# What squares of pair operators can't prove: one C=N bond and one C–N σ bond of formamidine

Formamidine (CH₄N₂, SMILES NC=N, with its heavy atoms numbered from the left). Bond lengths in Å: N1–C 1.36; C–N3 1.26. We keep 6 electrons in 6 localized RHF/cc-pVDZ orbitals, and freeze the other 18. Filled in the mean field: 1 = σ(C–N3), 2 = σ(N1–C), 3 = π(C–N3). Empty: 4 = πx*(C–N3), 5 = σ*(N1–C), 6 = σ*(C–N3). Only the repulsion integrals that round to at least 20 millihartree in size are kept, and the mean field of the others is included in h.

H = Σ h_pq E_pq + ½ Σ (pq|rs) (E_pq E_rs − δ_qr E_ps), where E_pq = a†_p↑ a_q↑ + a†_p↓ a_q↓. It is defined by these rounded integrals, in units of 10 millihartree, with h_pq = h_qp and (pq|rs) = (qp|rs) = (rs|pq). Any others are zero.
h11 = −376, h22 = −325, h33 = −273, h44 = −246, h55 = −214, h66 = −228, h12 = −9, h15 = 4, h16 = −2, h25 = 26, h26 = −7, h34 = −8, h45 = −1, h56 = 7
(11|11) = 84, (11|22) = 40, (11|33) = 58, (11|44) = 54, (11|55) = 46, (11|66) = 74, (22|22) = 80, (22|33) = 34, (22|44) = 44, (22|55) = 70, (22|66) = 42, (33|33) = 52, (33|44) = 48, (33|55) = 38, (33|66) = 55, (44|44) = 52, (44|55) = 47, (44|66) = 54, (55|55) = 69, (55|66) = 47, (66|66) = 71
(13|13) = 7, (14|14) = 2, (15|15) = 2, (16|16) = 16, (24|24) = 2, (25|25) = 16, (26|26) = 2, (34|34) = 13, (36|36) = 3, (45|45) = 3, (46|46) = 4, (56|56) = 3
(11|15) = 2, (11|16) = −5, (11|25) = −9, (11|26) = 3, (11|34) = −3, (22|15) = −3, (22|16) = 8, (22|25) = 5, (22|26) = −2, (22|34) = 10, (33|16) = −5, (33|25) = −6, (33|26) = 2, (33|34) = −6, (44|25) = −7, (44|34) = 2, (55|15) = −2, (55|16) = 9, (55|34) = 10, (66|15) = 2, (66|16) = −4, (66|25) = −10, (66|26) = 2, (66|34) = −2
(13|46) = 5, (14|36) = 3, (15|56) = 2, (16|25) = −3, (16|34) = 11, (24|45) = −2, (25|34) = −3, (26|56) = −2, (35|45) = 2

Proved bounds are rounded outwards, and gaps and percentages come from the printed numbers. Means, estimates and other approximate numbers below are rounded one at a time, so a list of them can miss its exact total in the last digit, and one that shows as zero may just be small.

A lower bound L on the lowest energy E of 6 electrons is proved by writing H − L as a sum of squares |A|² = A†A, plus terms that vanish for 6 electrons. Suppose that each A is a linear combination of annihilators and products of two annihilators, or is the adjoint of one. These are the D and Q conditions on the two-electron density matrix. How high can L be? It can't exceed the mean of H under any linear rule for taking means that gives 1 the mean 1, those vanishing terms the mean 0, and each such square a nonnegative mean, even if no state has those means. The aim is to build such a rule by hand, with as low an energy as possible, and then to find a square of another type that rules it out.

## How pairs couple

The mean-field determinant Φ = |222000⟩ has the energy −2·376 − 2·325 − 2·273 + 84 + 80 + 52 + 4·40 + 4·58 + 4·34 − 2·7 = −1218. Let P_pp = a_p↓ a_p↑ and P_pq = a_q↓ a_p↑ + a_p↓ a_q↑ remove singlet pairs, and let R_pq = (√2 a_q↑ a_p↑, a_q↓ a_p↑ + a_q↑ a_p↓, √2 a_q↓ a_p↓) remove a triplet pair. Write P12 for P_pq with p = 1 and q = 2, and so on. Each of these operators with p ≠ q is √2 times a normalized one.

H moves a normalized pair from the filled orbitals i, j to the empty orbitals a, b with the amplitude (ia|jb) + (ib|ja) for a singlet and (ia|jb) − (ib|ja) for a triplet, except that each doubly occupied orbital brings a factor 1/√2. Where that factor occurs once, we use 0.7, which keeps the numbers rational and just shrinks that excitation by 1%.

| singlet from | to 44 | to 45 | to 46 | to 55 | to 56 | to 66 |
| --- | --- | --- | --- | --- | --- | --- |
| 11 | 2 | 0 | 0 | 2 | 0 | 16 |
| 12 | 0 | 0 | 0 | 0 | −3 | 0 |
| 13 | 0 | 0 | 14 | 0 | 0 | 0 |
| 22 | 2 | 0 | 0 | 16 | 0 | 2 |
| 23 | 0 | −3 | 0 | 0 | 0 | 0 |
| 33 | 13 | 0 | 0 | 0 | 0 | 3 |

| triplet from | to 45 | to 46 | to 56 |
| --- | --- | --- | --- |
| 12 | 0 | 0 | 3 |
| 13 | 0 | −8 | 0 |
| 23 | 3 | 0 | 0 |

## A density matrix that no state has

In a real state, each excitation with the amplitude t has to be paid for with a probability t² of being excited. But pair operators can't tell whether several excitations share the same probability. Choose some filled orbitals and as many empty ones, and let Ω be Φ with all the electrons of the first moved into the second. Match the pairs in the first set one-to-one with those in the second, singlets with singlets and triplets with triplets, and let χ be the sum of those pair excitations of Φ, each with the sign that lowers the energy. Then take means with
ρ = (|Φ⟩⟨Φ| + t |χ⟩⟨Φ| + t |Φ⟩⟨χ| + t² |Ω⟩⟨Ω|)/(1 + t²).
With two or more orbitals in each set, this isn't a positive operator. But if A removes two electrons, with the vectors of coefficients x on the chosen filled pairs and y on the chosen empty ones, then |AΦ| ≥ |x|, |AΩ| ≥ |y| and |⟨Aχ|AΦ⟩| ≤ |x||y|. So the mean of |A|² is at least (|x| − t|y|)²/(1 + t²) ≥ 0. The same holds if A adds two, with x and y exchanged, and operators that add or remove one electron don't see χ at all. With v = −⟨χ|H|Φ⟩, which is the sum of the sizes of the matched amplitudes with each triplet counted three times, and Δ for the energy of Ω above Φ, the mean of H lies (2tv − t²Δ)/(1 + t²) below that in Φ. The best t makes this √(Δ²/4 + v²) − Δ/2. Of the choices that empty just one orbital, the table has only the main ones.

| emptied | filled | v for the best matching | Δ | lowering |
| --- | --- | --- | --- | --- |
| 1 | 6 | 16 | 283 | 0.90 |
| 2 | 5 | 16 | 247 | 1.03 |
| 3 | 4 | 13 | 84 | 1.97 |
| 12 | 45 | 2 + 16 = 18 | 425 | 0.76 |
| 12 | 46 | 16 + 2 = 18 | 487 | 0.66 |
| 12 | 56 | 16 + 3 + 16 + 3·3 = 44 | 528 | 3.64 |
| 13 | 45 | 2 + 13 = 15 | 451 | 0.50 |
| 13 | 46 | 16 + 14 + 13 + 3·8 = 67 | 367 | 11.85 |
| 13 | 56 | 16 | 498 | 0.51 |
| 23 | 45 | 16 + 3 + 13 + 3·3 = 41 | 325 | 5.09 |
| 23 | 46 | 2 + 13 = 15 | 409 | 0.55 |
| 23 | 56 | 16 + 3 = 19 | 432 | 0.83 |
| 123 | 456 | 16 + 3 + 14 + 16 + 3 + 13 + 3·3 + 3·8 + 3·3 = 107 | 606 | 18.34 |

The best choice has Ω = |000222⟩ and
χ = (−P66†P11 + 0.5 P56†P12 − 0.5 P46†P13 − P55†P22 + 0.5 P45†P23 − P44†P33 − 0.5 R56†·R12 + 0.5 R46†·R13 − 0.5 R45†·R23) Φ.
The best t is the unrounded lowering divided by v, so take t = 0.17. The mean of H is then −1218 − 18.8666/1.0289 ≤ −1236.33, and no proof from these squares can give a higher L.

For comparison, diagonalizing gives E ≈ −1223.71, and solving the semidefinite program shows that the best such proof gives L ≈ −1237.35 (both computed, not proved). So the true correlation energy is about 5.71, these squares allow 19.35, and ρ accounts for 93% of the difference.

## Looking for a square that it makes negative

The flaw in ρ is that one rare event, Ω, supports many excitations at once. An operator that undoes one electron's excitation can see that, because it meets every pair excitation that this electron is part of. So try squares of A + Σ c B, where A is E_ia, or the spin vector S_ia = ½ a_i† σ a_a with σ the Pauli matrices, and each B is an excitation E_bj or S_bj. Here i and j are among the orbitals that Ω empties, and a and b among those that it fills. Leaving out the factor 1/(1 + t²), the mean of |E_ia|² is 2t², from Ω, that of |E_bj|² is 2, from Φ, and that of E_ia†E_bj is t m, where m = ⟨χ|E_ai E_bj|Φ⟩. Different B have no cross terms. The best coefficients are therefore c = −t m/2, and leave (2 − Σ m²/2) t². For spin vectors, with m = ⟨χ|S_ai·S_bj|Φ⟩, each 2 becomes 1.5.

| A | m | lowest mean, divided by t² |
| --- | --- | --- |
| E16 | −2 with E61, 4 with E52, −4 with E43 | −16.00 |
| E25 | 4 with E61, −2 with E52, 4 with E43 | −16.00 |
| E34 | −4 with E61, 4 with E52, −2 with E43 | −16.00 |

The lowest mean is exactly zero for the other choices of A, which are E14, E15, E24, E26, E35, E36, S14, S15, S16, S24, S25, S26, S34, S35 and S36.

So ρ fails the G condition. Take the square |E16 + 0.17 E61 − 0.34 E52 + 0.34 E43|². Its values in Φ, between Φ and χ, and in Ω are 0.5202, −3.06 and 2, so its mean is
(0.5202 − 6.12 t + 2 t²)/(1 + t²) ≈ −0.45.
A square can't have a negative mean in any state, so no state, pure or mixed, has the one- and two-electron density matrices of ρ.

## What such squares add to the proof

A square can raise L only if it is negative under every rule that reaches L, and it stays useful in a tight proof only if it is nearly zero in the true ground state. These can pull apart, so beside each of the most negative ones, up to five in all, try the same operators with the coefficients that make it smallest in the ground state. The last column is the rise in the best L when that one square is allowed too (computed, not proved).

| operator to square | mean with ρ | mean in the ground state | rise in L |
| --- | --- | --- | --- |
| E16 + 0.17 E61 − 0.34 E52 + 0.34 E43 | −0.449 | 0.379 | 2.03 |
| E16 + 0.05 E61 − 0.02 E52 + 0.08 E43 | −0.091 | 0.001 | 3.44 |
| E25 − 0.34 E61 + 0.17 E52 − 0.34 E43 | −0.449 | 0.438 | 0.72 |
| E25 − 0.02 E61 + 0.06 E52 − 0.02 E43 | −0.028 | 0.000 | 1.17 |
| E34 + 0.34 E61 − 0.34 E52 + 0.17 E43 | −0.449 | 0.351 | 1.40 |
| E34 + 0.07 E61 − 0.02 E52 + 0.14 E43 | −0.107 | 0.003 | 1.71 |

## Result

It is proved that squares of pair operators alone can't give a bound above −1236.33 for this Hamiltonian, which is about 126 millihartree below the computed E. With all the squares in the last table they would give about −1231.54, and with every square of a one-electron operator (the full G condition) about −1224.05.